The hyperfine ground state of a quantum dot with 231 nuclei

A spin 1/2, S₁, has H = Σ A S₁·I (model values, MHz) with 1 × ¹¹⁵In (I = 9/2, A = 60), 6 × ⁷⁵As (I = 3/2, A = 50), 12 × ²⁷Al (I = 5/2, A = 24), 12 × ⁷⁵As (I = 3/2, A = 15), 100 × ¹¹⁵In (I = 9/2, A = 10) and 100 × ⁷¹Ga (I = 3/2, A = 4). Bound the lowest energy E₀.

Bounds are rounded outwards (lower ones down, upper ones up), term by term in the sums for δ and for the coupled state. Errors come from the printed bounds.

E₀ is at least the sum of the minima of H's parts, and for spins a ≤ b a dot product lies between −a(b+1) and ab. Nucleus by nucleus, E₀ ≥ −60×(1/2)×(9/2 + 1) − 6×50×(1/2)×(3/2 + 1) − 12×24×(1/2)×(5/2 + 1) − 12×15×(1/2)×(3/2 + 1) − 100×10×(1/2)×(9/2 + 1) − 100×4×(1/2)×(3/2 + 1) = −4519.

Call the groups' total spins S₂ to S₇. A star of bonds has no sign problem, so by Perron–Frobenius the ground state has each at its largest size, K = 9/2 for S₂, 6×3/2 = 9 for S₃, 12×5/2 = 30 for S₄, 12×3/2 = 18 for S₅, 100×9/2 = 450 for S₆ and 100×3/2 = 150 for S₇. Lieb–Mattis gives its total spin, S = |9/2 + 9 + 30 + 18 + 450 + 150 − 1/2| = 661. The collinear state gives E₀ ≤ −(1/2)×(60×9/2 + 50×9 + 24×30 + 15×18 + 10×450 + 4×150) = −3405, and group by group E₀ ≥ −60×(1/2)×(9/2 + 1) − 50×(1/2)×(9 + 1) − 24×(1/2)×(30 + 1) − 15×(1/2)×(18 + 1) − 10×(1/2)×(450 + 1) − 4×(1/2)×(150 + 1) = −3486.5.

Slice the couplings into nested layers, each with one coupling to a sum of spins S(…):
  10 S₁·S₂ ≥ −10×(1/2)×(9/2 + 1) = −27.5
  26 S₁·S(2,3) ≥ −26×(1/2)×(27/2 + 1) = −188.5
  9 S₁·S(2,3,4) ≥ −9×(1/2)×(87/2 + 1) = −200.25
  5 S₁·S(2,3,4,5) ≥ −5×(1/2)×(123/2 + 1) = −156.25
  6 S₁·S(2…6) ≥ −6×(1/2)×(1023/2 + 1) = −1537.5
  4 S₁·S(2…7) ≥ −4×(1/2)×(1323/2 + 1) = −1325
So E₀ ≥ −3435.

For spin 1/2 and A > 0 the ground state has every group up and the central spin down, mixed with single flip-flops. Its energy is −ΣAK/2 − δ, where the secular equation reads δ = Σ A²K/(2ΣAK + 2δ − A). Here 2ΣAK = 13620 and A²K = 60²×9/2 = 16200, 50²×9 = 22500, 24²×30 = 17280, 15²×18 = 4050, 10²×450 = 45000, 4²×150 = 2400. The right side falls with δ, so upper and lower bounds alternate, starting from half the largest A:
  δ ≤ 30 gives δ ≥ 16200/13620 + 22500/13630 + 17280/13656 + 4050/13665 + 45000/13670 + 2400/13676 ≥ 1.189 + 1.65 + 1.265 + 0.296 + 3.291 + 0.175 = 7.866
  δ ≥ 7.866 gives δ ≤ 16200/13575.732 + 22500/13585.732 + 17280/13611.732 + 4050/13620.732 + 45000/13625.732 + 2400/13631.732 ≤ 1.194 + 1.657 + 1.27 + 0.298 + 3.303 + 0.177 = 7.899
So E₀ ≥ −(13620/4 + 7.899) = −3412.899, and E₀ ≤ −3412.866.

From above, couple spins of sizes a and b to c (a ⊗ b → c), step by step. In a coupled state Sᵢ acts as gᵢS(X) (projection theorem), with g = 1 at first. Joining X to Y adds the energy G times the product S(X)·S(Y), where G = Σ A gᵢgⱼ over the bonds between them:
  Align S(2…6) to 1023/2: g = 3/341 for spin 9/2, 6/341 for spin 9, 12/341 for spin 18, 20/341 for spin 30 and 300/341 for spin 450.
  S₁ with S(2…6), 1/2 ⊗ 1023/2 → 511: product (261632 − 0.75 − 262143.75)/2 = −256.25, G = 60×(3/341) + 50×(6/341) + 24×(20/341) + 15×(12/341) + 10×(300/341) = 4140/341, energy < −3111.0; g scales by (0.75 − 256.25)/261632 = −1/1024 and 1025/1024.
  S(1…6) with S₇, 511 ⊗ 150 → 661: product (437582 − 261632 − 22650)/2 = 76650, G = 4×(−1/1024) = −1/256, energy < −299.4.
So E₀ ≤ −3111.0 − 299.4 = −3410.4, with S = 661.

Diagonalizing 7 states certifies −3412.8949 ≤ E₀ ≤ −3412.8948 MHz. Measured from the upper end, and relative to the 7.8948 that it gains below the collinear state, the errors are 14011% for nuclei, 932% for groups, 280% for layers, 0.053% for δ's lower bound on E₀ and 32% for the coupled state. At total Sᶻ = 661, ⟨Sᶻ⟩ ≈ −0.499 for S₁, 4.500 for S₂, 9.000 for S₃, 30.000 for S₄, 18.000 for S₅, 450.000 for S₆ and 150.000 for S₇, which add up to it apart from rounding.